Ranking 4 shapes of H₈⁷⁺

Shape I: Sites 1–8 are fixed in the xy plane at (0,1), (1,0), (1,2), (2,1), (2,3), (3,2), (3,4) and (4,3), with x in units of 0.55 and y in units of 0.55√3.
Shape II: Sites 1–8 are fixed in the xy plane at (0,1), (0,3), (1,2), (2,1), (2,3), (3,0), (3,2) and (3,4), with x in units of 0.55 and y in units of 0.55√3.
Shape III: Sites 1–8 are fixed in the xy plane at (0,3), (1,0), (1,2), (2,1), (4,1), (5,0), (5,2) and (6,3), with x in units of 0.55 and y in units of 0.55√3.
Shape IV: Sites 1–8 are fixed in the xy plane at (0,1), (1,0), (2,1), (3,0), (3,2), (4,1), (5,0) and (6,1), with x in units of 0.55 and y in units of 0.55√3.
Each site holds a proton. An electron in ℝ³ has H = −½Δ − Σ Zᵢ/rᵢ in atomic units, Zᵢ being the 8 charges and rᵢ its distances to them. How do I, II, III and IV rank by the ground energy E, and by E + U with the nuclear repulsion U?

Bounds are rounded outwards (lower ones down, upper ones up). Differences and the percentage come from the printed bounds.

First, each one's point group, its repulsion, and the upper bound from an atomic orbital exp(−Zᵢrᵢ) on the best site:
I (C₂h): U = 13/1.1 + 5/√3.63 + 4/2.2 + 3/√8.47 + 2/3.3 + 1/√15.73 is in [18.1496, 18.1497]. Site 3 feels the potential 4/1.1 + 2/1.91 + 1/2.2 ≈ 5.14, and gives E ≤ −4.70.
II (C₂v): U = 11/1.1 + 8/√3.63 + 4/2.2 + 2/√8.47 + 2/3.3 + 1/√14.52 is in [17.5727, 17.5728]. Site 3 feels the potential 5/1.1 + 2/2.2 ≈ 5.45, and gives E ≤ −4.86.
III (C₂v): U = 7/1.1 + 6/√3.63 + 4/2.2 + 8/√8.47 + 1/3.3 + 2/√15.73 is in [14.8871, 14.8872]. Site 4 feels the potential 3/1.1 + 2/1.91 + 1/2.2 + 1/2.91 ≈ 4.57, and gives E ≤ −4.35.
IV (C₂v): U = 13/1.1 + 7/√3.63 + 5/2.2 + 2/√8.47 + 1/3.3 is in [18.7551, 18.7552]. Site 3 feels the potential 5/1.1 + 1/1.91 + 1/2.2 ≈ 5.52, and gives E ≤ −4.91.

By Lieb's monotonicity theorem, E can't fall if none of the 28 distances shrinks. No matching of equal nuclei does that for any two of I, II, III and IV.

Write E = −k²/2. Relative to −½Δ + k²/2, each k/rᵢ has the eigenvalue 1/n on the nth shell of Sturmians (hydrogen orbitals with exponent k) about its site. Raising these to 1/(N+1) past shell N can only strengthen the attraction, and dropping them only weaken it, so finite matrices enclose E (Birman–Schwinger). The table has these enclosures, and how many of the 6 pairs they order.
N | I | II | III | IV | by E | by E+U | time
2 | [−6.81, −3.79] | [−6.77, −3.76] | [−6.34, −3.03] | [−6.87, −3.96] | 0 | 1 | 50 ms
4 | [−5.86, −5.30] | [−5.86, −5.33] | [−5.12, −4.48] | [−6.06, −5.67] | 3 | 5 | 70 ms
6 | [−5.778, −5.693] | [−5.788, −5.713] | [−5.016, −4.916] | [−6.012, −5.963] | 5 | 6 | 0.2 s
8 | [−5.767, −5.744] | [−5.778, −5.756] | [−5.002, −4.974] | [−6.004, −5.987] | 5 | 6 | 0.4 s
12 | [−5.7618, −5.7559] | [−5.7729, −5.7671] | [−4.9964, −4.9892] | [−6.0000, −5.9949] | 6 | 6 | 4.8 s

With the best bounds above, the differences in E are II − IV in [0.222, 0.233], I − II in [0.005, 0.017] and III − I in [0.759, 0.773]. So IV < II < I < III. The widest enclosure is 0.72% of the least difference between IV and III, 0.9985. Despite a smaller U, II binds the electron better than I. The differences in E + U are II − III in [1.901, 1.915], I − II in [0.582, 0.594] and IV − I in [0.361, 0.373]. So III < II < I < IV.